Bound states of a network with two attractive vertices and three leads

The wires are AB, CD, DH, GH of length 1; AC, CE, DF, FG of length 2. Half-infinite leads start at B, E and F. A continuous ψ has the energy ∫ψ′² + Σαψ(vertex)², with α = −1 at B and D; α = 0 at F; α = 1 at A, C, E, G and H. Count the levels λ = −κ² below the continuum, and bound them.

Bounds on λ and κ are rounded outwards (lower ones down, upper ones up), and for the supersolution κ coth κℓ is rounded down and κ/sinh κℓ up. Percentages and factors come from the printed bounds, and are rounded up.

For given vertex values, named after the vertices, the least energy is approached with ψ linear on the wires and nearly constant on the leads:

5A²/2 + 3C² + 3D²/2 + 3E²/2 + F² + 5G²/2 + 3H² − 2AB − AC − 2CD − CE − DF − 2DH − FG − 2GH
= (3/2)(E − C/3)² + (5/2)(A − 2B/5 − C/5)² − (2/5)(B + C/2)² + (17/6)(C − 6D/17)² + (39/34)(D − 17F/39 − 34H/39)² + (61/78)(F − 39G/61 − 34H/61)² + (133/61)(G − 78H/133)² + (151/133)H².

With one negative square, there is exactly one negative level.

Cutting every wire at its midpoint lowers all levels, and forcing ψ = 0 at a vertex's neighbours raises the lowest. Either way, each attractive vertex is left at the centre of a star, whose κ solves one equation.

vertex | cut star | pinned star
B | κ[1 + tanh(κ/2)] = 1, κ ≤ 0.739 | unbound: Σ1/ℓ = 1 ≥ 1
D | κ[2 tanh(κ/2) + tanh(κ)] = 1, κ ≤ 0.745 | unbound: Σ1/ℓ = 5/2 ≥ 1

So λ₁ ≥ −0.556. No pinned star binds, though the network does.

For given vertex values, the least energy plus κ²∫ψ² is a quadratic form. Its matrix Q has the diagonal α + κ×(leads) + Σκ coth κℓ and the off-diagonals −κ/sinh κℓ. At κ = 0.35, (κ coth κℓ, κ/sinh κℓ) is (1.040, 0.980) for ℓ = 1; (0.579, 0.462) for ℓ = 2. Rounded down and applied to (21, 53, 6, 7, 2, 3, 2, 3), Q gives

A: 2.619×21 − 0.980×53 − 0.462×6 = 0.287
B: 0.390×53 − 0.980×21 = 0.09
C: 3.198×6 − 0.462×(21 + 2) − 0.980×7 = 1.702
D: 1.659×7 − 0.980×(6 + 3) − 0.462×3 = 1.407
E: 1.929×2 − 0.462×6 = 1.086
F: 1.508×3 − 0.462×(7 + 2) = 0.366
G: 2.619×2 − 0.462×3 − 0.980×3 = 0.912
H: 3.080×3 − 0.980×(7 + 2) = 0.42

Such a positive vector with no negative row (a supersolution) makes Q positive semidefinite, so λ₁ ≥ −0.1225. In general Q has one negative pivot for each level below −κ². Take the pivots from A to H.

At κ = 0.344 they are 2.62, 0.016, 1.18, 0.838, 1.56, 1.21, 2.44, 0.899, and at 0.343 the negative one is H's −0.034, so −0.11834 ≤ λ₁ ≤ −0.11764.

Against that upper bound, κ² of the deepest cut star overstates the binding energy by at most a factor of 4.8, and the supersolution, with κ set just above the numerical ground state's, overstates it by at most 4.2%.

With R the inverse of the zero-energy form's matrix, changing one α by −1/Rᵥᵥ makes that form singular, and a level passes through zero.

vertex | α | Rᵥᵥ | the count becomes
A | 1 | 0 | 1 for every α
B | −1 | −352/151 | 0 for α ≥ −201/352 ≈ −0.571
C | 1 | 102/151 | 2 for α < −49/102 ≈ −0.480
D | −1 | 391/151 | 2 for α < −542/391 ≈ −1.39
E | 1 | 112/151 | 2 for α < −39/112 ≈ −0.348
F | 0 | 337/151 | 2 for α < −151/337 ≈ −0.448
G | 1 | 115/151 | 2 for α < −36/115 ≈ −0.313
H | 1 | 133/151 | 2 for α < −18/133 ≈ −0.135